Certified correlations of the spin-½ compass–Heisenberg J₁–J₂ chain

Each site n ∈ ℤ has a spin Sₙ of length ½ (ħ = 1), and

H = Σₙ [Sₙ·Sₙ₊₁ + SˣₙSˣₙ₊₁ + 2 Sₙ·Sₙ₊₂ + SᶻₙSᶻₙ₊₂].

Bound the mean of O = SˣₙSˣₙ₊₁, averaged over n, in every ground state, and then other correlations.

Bounds, including those on probabilities, are rounded outwards (lower ones down, upper ones up). Widths and probabilities come from the printed bounds.

The spectrum of O runs from −0.25 to 0.25. A matrix-product state of bond dimension χ = 48 has energy at most U = −1.0688 per site. A ground state of H is a trial state for H + tΣₙO, so if that operator's energy is at least L(t), then t⟨O⟩ ≥ L(t) − U.

Averaged over translations, any state's density matrix on S₁…S₇ has equal marginals on its first and last six spins. Minimizing the energy over all such matrices, at round values of t picked with hindsight from the optimization below, gives:

t | L(t) | ⟨O⟩
−10 | −1.506 | ≤ 0.044
−5 | −1.195 | ≤ 0.026
−2 | −1.179 | ≤ 0.056
2 | −1.215 | ≥ −0.074
5 | −1.359 | ≥ −0.059
10 | −2.528 | ≥ −0.146

With t optimized for each side, and shown rounded, the interval closes as follows. Each row rests on separate certificates, which are not printed. Widths are fractions of the operator's spectral range.

cluster | L(0) | best t (lower, upper) | ⟨O⟩ | width | time
S₁S₂S₃ | −1.75001 | 6.7, −10.9 | −0.102 to 0.063 | 33% | 0.05 s
S₁…S₄ | −1.75001 | 6.7, −10.9 | −0.102 to 0.063 | 33% | 0.06 s
S₁…S₅ | −1.199 | 4.5, −5.9 | −0.067 to 0.027 | 19% | 0.08 s
S₁…S₆ | −1.197 | 4.2, −5.9 | −0.067 to 0.027 | 19% | 0.1 s
S₁…S₇ | −1.187 | 4.2, −6.7 | −0.052 to 0.024 | 15% | 0.9 s

Without any U, S₁…S₇ allows −0.25 to 0.25; with U = −0.74999 (χ = 1), −0.122 to 0.062; with U = −0.919 (χ = 2), −0.086 to 0.043; with U = −1.049 (χ = 4), −0.056 to 0.026.

The same method bounds other means. The last two columns, from the density matrix that gives L(0) and from the trial state, are uncertified.

operator | spectral range | proved on S₁…S₇ | width | at L(0) | trial state
Sₙ·Sₙ₊₁ | 1 | −0.127 to 0.030 | 16% | −0.017 | −0.035
SˣₙSˣₙ₊₁ | 0.5 | −0.052 to 0.024 | 15% | −0.008 | −0.016
Sₙ·Sₙ₊₂ | 1 | −0.501 to −0.370 | 13% | −0.490 | −0.424
SᶻₙSᶻₙ₊₂ | 0.5 | −0.233 to −0.114 | 24% | −0.183 | −0.170
SᶻₙSᶻₙ₊₁ | 0.5 | −0.042 to 0.024 | 13% | −0.003 | −0.008
SʸₙSʸₙ₊₁ | 0.5 | −0.047 to 0.028 | 15% | −0.005 | −0.011
SˣₙSˣₙ₊₂ | 0.5 | −0.211 to −0.076 | 27% | −0.152 | −0.126
SʸₙSʸₙ₊₂ | 0.5 | −0.212 to −0.080 | 26% | −0.155 | −0.128
SˣₙSˣₙ₊₃ | 0.5 | −0.038 to 0.072 | 22% | 0.008 | 0.020

These averages over n have consequences. The spins Sₙ and Sₙ₊₂ are entangled for at least some n, as −0.37 < −0.25, the limit for separable states, and form a singlet with mean probability 62.0 to 75.1%. The signs of ⟨Sₙ·Sₙ₊₁⟩, ⟨SˣₙSˣₙ₊₁⟩, ⟨SᶻₙSᶻₙ₊₁⟩, ⟨SʸₙSʸₙ₊₁⟩ and ⟨SˣₙSˣₙ₊₃⟩ stay open.